The total spin of the ground state of a Heisenberg magnet on a graph of six sites and nine bonds

Site i has spin sᵢ and spin vector Sᵢ (ħ = 1). How large can the total spin of a ground state be, and how much does a larger spin cost?
  (a) H = S₁·S₂ + S₂·S₃ + S₂·S₄ + S₃·S₄ + S₃·S₅ + S₃·S₆ + S₄·S₅ + S₄·S₆ + S₅·S₆, with all spins 1
  (b) H = S₁·S₂ + S₂·S₃ + S₂·S₄ + S₃·S₄ + S₃·S₅ + S₃·S₆ + S₄·S₅ + S₄·S₆ + S₅·S₆, with all spins 1/2
  (c) H = 2S₁·S₂ + 2S₂·S₃ + 2S₂·S₄ + 2S₃·S₄ + S₃·S₅ + S₃·S₆ + S₄·S₅ + S₄·S₆ + S₅·S₆, with all spins 1/2

Bounds are rounded outwards (lower ones down, upper ones up). Percentages come from the rounded numbers as printed.

(a) First take the state with
  S₁ + S₃ + S₄ (spin 3) and S₂ + S₅ + S₆ (spin 3) coupled to spin 0, with scalar product −12
In a group of sites at its largest spin p, Sᵢ acts as sᵢ/p times the group's spin, and an inner bond gives sᵢsⱼ. This gives ⟨H⟩ = −4/3 − 4/3 − 4/3 + 1 − 4/3 − 4/3 − 4/3 − 4/3 + 1 = −22/3 ≤ −7.3333.

If the spins of two groups of sites add up to p ≥ q, the scalar product of their spin vectors is at least −q(p + 1). Over all pairs of a group with total spin S, Σ Sᵢ·Sⱼ = [S(S+1) − Σ sᵢ(sᵢ+1)]/2. Two groups of sites whose spins add up to p and q have, at total spin S, a scalar product of at least [S(S+1) − p(p+1) − q(q+1)]/2. When a block's field μ equals one of its allowed values of S, S(S+1)/2 − μS is least there. A multiplet of spin 2 or more has a member with Σᵢ Sᵢᶻ ≥ 2. On it, write H as the sum of the left sides in
  (1/2)[S₁·S₂ − 2(S₁ + S₂)ᶻ] ≥ (1/2)[(6 − 2·2)/2 − 4] = −3/2
  (1/2)S₂·(S₃ + S₄) ≥ −(1/2)·1·3 = −3/2
  (1/2)S₂·(S₁ + S₃ + S₄) ≥ −(1/2)·1·4 = −2
  S₃·S₄ + S₃·S₅ + S₃·S₆ + S₄·S₅ + S₄·S₆ + S₅·S₆ − (S₃ + S₄ + S₅ + S₆)ᶻ ≥ (2 − 4·2)/2 − 1 = −4
  Σᵢ Sᵢᶻ ≥ 2
The shared terms add up: 1/2 + 1/2 = 1 for S₁·S₂, S₂·S₃, S₂·S₄; −(1/2)·2 + 1 = 0 for S₁ᶻ, S₂ᶻ; −1 + 1 = 0 for S₃ᶻ, S₄ᶻ, S₅ᶻ, S₆ᶻ. So its energy is at least −7.

Every ground state therefore has spin at most 1, and reaching spin 2 costs at least −7 + 22/3 = 1/3 ≥ 0.3333. Numerically (uncertified) the two energies are −7.485 and −5.837, so that is 20% of the true cost.

(b) First take 2a − b − c, where a = (1,2)(3,5)(4,6), b = (1,5)(2,4)(3,6), c = (1,6)(2,3)(4,5) are products of singlets (↑↓ − ↓↑)/√2. Between two of them, Sᵢ·Sⱼ is −3/4 or 3/4 times the overlap if their bonds link i to j in an odd or even number of steps, and otherwise 0. So
  ⟨a|H|a⟩ = (3/4)(−1 − 1 − 1) = −9/4
  ⟨a|b⟩ = −1/4, ⟨a|H|b⟩ = (−3/16)(−1 − 1 − 1 + 1 − 1 − 1 − 1 − 1 + 1) = 15/16
  ⟨a|c⟩ = −1/4, ⟨a|H|c⟩ = (−3/16)(−1 − 1 − 1 + 1 − 1 − 1 − 1 − 1 + 1) = 15/16
  ⟨b|H|b⟩ = (3/4)(−1 − 1) = −3/2
  ⟨b|c⟩ = 1/4, ⟨b|H|c⟩ = (3/16)(−1 − 1 − 1 + 1 − 1 − 1 − 1 − 1 + 1) = −15/16
  ⟨c|H|c⟩ = (3/4)(−1 − 1) = −3/2
and ⟨H⟩ = [4·(−9/4) − 4·(15/16) − 4·(15/16) − 3/2 + 2·(−15/16) − 3/2]/[4 − 4·(−1/4) − 4·(−1/4) + 1 + 2·(1/4) + 1] = −171/68 ≤ −2.5147.

A multiplet of spin 1 or more has a member with Σᵢ Sᵢᶻ ≥ 1. On it, write H as the sum of the left sides in
  S₁·S₂ − (S₁ + S₂)ᶻ ≥ (2 − 2·(3/4))/2 − 1 = −3/4
  S₂·(S₃ + S₄) ≥ −(1/2)·2 = −1
  S₃·S₄ + S₃·S₅ + S₃·S₆ + S₄·S₅ + S₄·S₆ + S₅·S₆ − (S₃ + S₄ + S₅ + S₆)ᶻ ≥ (2 − 4·(3/4))/2 − 1 = −3/2
  Σᵢ Sᵢᶻ ≥ 1
Here −1 + 1 = 0 for S₁ᶻ, S₂ᶻ, S₃ᶻ, S₄ᶻ, S₅ᶻ, S₆ᶻ. So its energy is at least −9/4 = −2.25.

Every ground state therefore has spin 0, and reaching spin 1 costs at least −9/4 + 171/68 = 9/34 ≥ 0.2647. Numerically the two energies are −2.531 and −1.967, so that is 47% of the true cost.

(c) First take the state with
  the singlets S₁·S₂ = S₃·S₄ = S₅·S₆ = −3/4
A bond between separate factors of the state gives ⟨Sᵢᶻ⟩⟨Sⱼᶻ⟩. This gives ⟨H⟩ = 2·(−3/4) + 2·(−3/4) − 3/4 = −15/4 = −3.75.

A multiplet of spin 1 or more has a member with Σᵢ Sᵢᶻ ≥ 1. On it, write H as the sum of the left sides in
  S₁·S₂ − (S₁ + S₂)ᶻ ≥ −3/4
  S₂·(S₁ + S₃ + S₄) ≥ −(1/2)·(5/2) = −5/4
  S₂·S₃ + S₂·S₄ + S₃·S₄ ≥ (3/4 − 3·(3/4))/2 = −3/4
  S₃·S₄ + S₃·S₅ + S₃·S₆ + S₄·S₅ + S₄·S₆ + S₅·S₆ − (S₃ + S₄ + S₅ + S₆)ᶻ ≥ −3/2
  Σᵢ Sᵢᶻ ≥ 1
Here 1 + 1 = 2 for S₁·S₂, S₂·S₃, S₂·S₄, S₃·S₄; −1 + 1 = 0 for S₁ᶻ, S₂ᶻ, S₃ᶻ, S₄ᶻ, S₅ᶻ, S₆ᶻ. So its energy is at least −13/4 = −3.25.

Every ground state therefore has spin 0, and reaching spin 1 costs at least −13/4 + 15/4 = 1/2 = 0.5. Numerically the two energies are −3.750 and −2.840, so that is 55% of the true cost.